Cutting a C₈H₆ hydrocarbon with two squares into fragments: lower bounds in the Hubbard model

The molecule is C₈H₆, with the SMILES C=C1C2=C(C=C2)C1=C. Its eight carbons, numbered in that order, have one π orbital each, and the nine bonds are 1–2–3–4–5–6, 7–8, 2–7, 3–6 and 4–7. The Hamiltonian is H = −t Σ hᵢⱼ + U Σ nᵢ↑nᵢ↓, where hᵢⱼ = Σσ (c†ᵢσ cⱼσ + h.c.) hops along a bond. Here t = 1 and U = 2, so energies are in units of t.

We bound E₀, the lowest energy of this finite lattice model with eight π electrons, using interacting pieces of at most six atoms.

Bounds are rounded outwards (lower ones down, upper ones up), unless marked “about”. Gaps and percentages come from the printed numbers.

From above, the best determinant found, which breaks spin symmetry with |n↑ − n↓| up to 0.63, gives −6.105 and a Lanczos vector of spin 0 over 4900 determinants gives E₀ ≤ −6.523, with a hopping energy of −8.89. For a lower bound, put xᵢ = nᵢ − 1 and qᵢ = xᵢ²/2. Since Σxᵢ = 0, the on-site terms equal 2Σqᵢ. If H is cut into pieces, E₀ is at least the sum of their lowest eigenvalues, each taken over all electron numbers N and spins S (Anderson's bound).

Start with the stars (an atom and its neighbours). A piece that lies inside a larger one is dropped. Each term is shared equally among those of the six pieces that contain it. Like pieces share a row.

piece | how many | N, S | energy ≥
−h₁₂ − (1/2)(h₂₃ + h₂₇) + 2q₁ + (2/3)(q₂ + q₇) + (1/2)q₃ | 2 | 4, 1 | −1.8495
−(1/2)(h₂₃ + h₃₄ + h₃₆) + (2/3)(q₂ + q₆) + (1/2)(q₃ + q₄) | 2 | 4, 1 | −1.3877
−(1/2)(h₃₆ + h₅₆) + (1/2)q₃ + (2/3)(q₅ + q₆) | 2 | 3, 1/2 | −1.0743

So E₀ ≥ −2×1.8495 − 2×1.3877 − 2×1.0743 = −8.6230. The pieces' ground states disagree: ⟨h₃₆⟩ is 1.11 in {2, 3, 4, 6} but 1.41 in {3, 5, 6} (the symmetry-averaged trial state has 0.98), and ⟨q₃⟩ is 0.069 in {1, 2, 3, 7} but 0.218 in {2, 3, 4, 6} (the trial state has 0.150). Moving a little of a term to the piece where it contributes the higher energy raises the sum.

The next table tunes the shares, then adds a free-electron piece that spans the whole graph (its minimum is −Σ|one-electron levels|), and then lets overlapping pieces trade terms Sᵢ·Sⱼ, xᵢxⱼ and longer hops that cancel in the sum. A linking piece is a bond that those rings miss, with its neighbours if that makes at most six.

pieces | how many | atoms in each | equal | tuned | free piece | trades | gap/hopping energy | seconds
bonds | 9 | 2 | −14.475 | −14.440 | −8.646 | −8.646 | 24% | 0.6
stars | 6 | 3–4 | −8.623 | −7.928 | −7.488 | −7.464 | 11% | 0.8
connected triples | 14 | 3 | −10.066 | −9.468 | −7.958 | −7.922 | 16% | 1.6
squares with linking pieces | 4 | 4 | −7.980 | −7.287 | −7.249 | −7.229 | 7.9% | 0.8
connected sets of four | 19 | 4 | −9.671 | −7.239 | −7.223 | −7.122 | 6.7% | 6.5
fused squares (joined in pairs where they share a bond) with linking pieces | 3 | 4–6 | −7.500 | −6.955 | −6.949 | −6.870 | 3.9% | 3.6
bonds with all their neighbours | 4 | 6 | −8.320 | −6.862 | −6.862 | −6.737 | 2.4% | 18

For the bonds with all their neighbours, the three steps remove 81%, 0% and 7% of the equal shares' gap. Without the free piece, the tuned bonds do worse than simply dropping U, which gives about −9.52.

Here is a whole certificate on the bonds with all their neighbours, with the shares from the column “tuned” rounded. Copies are images under the symmetry (1↔8, 2↔7, 3↔4, 5↔6). A piece's slack is its mean in the symmetry-averaged trial state less its bound.

piece | copies | N, S | energy ≥ | slack
−0.06h₁₂ − 0.05h₂₃ − 0.03h₂₇ − 0.01(h₃₄ + h₃₆) + 0.11q₁ + 0.12q₂ + 0.06q₃ | 2 | tie, 5 to 7 electrons | −0.132 | 0.011
−0.94(h₁₂ + h₇₈) − 0.68(h₂₃ + h₄₇) − 0.93h₂₇ − 0.04h₃₄ + 1.89(q₁ + q₈) + 2.14(q₂ + q₇) − 0.23(q₃ + q₄) | 1 | 6, 0 | −3.500 | 0.159
−0.27(h₂₃ + h₄₇) − 0.01h₂₇ − 0.94h₃₄ − 0.99(h₃₆ + h₄₅) − h₅₆ − 0.26(q₂ + q₇) + 2.17(q₃ + q₄) + 2(q₅ + q₆) | 1 | 6, 0 | −3.106 | 0.166

So E₀ ≥ −2×0.132 − 3.500 − 3.106 = −6.870. The slacks of all copies add up to 0.347, which is this certificate's gap, and 48% of that lies in the piece on {2, 3, 4, 5, 6, 7}. The best entry in the table of all the cuts gives −6.737 ≤ E₀ ≤ −6.523.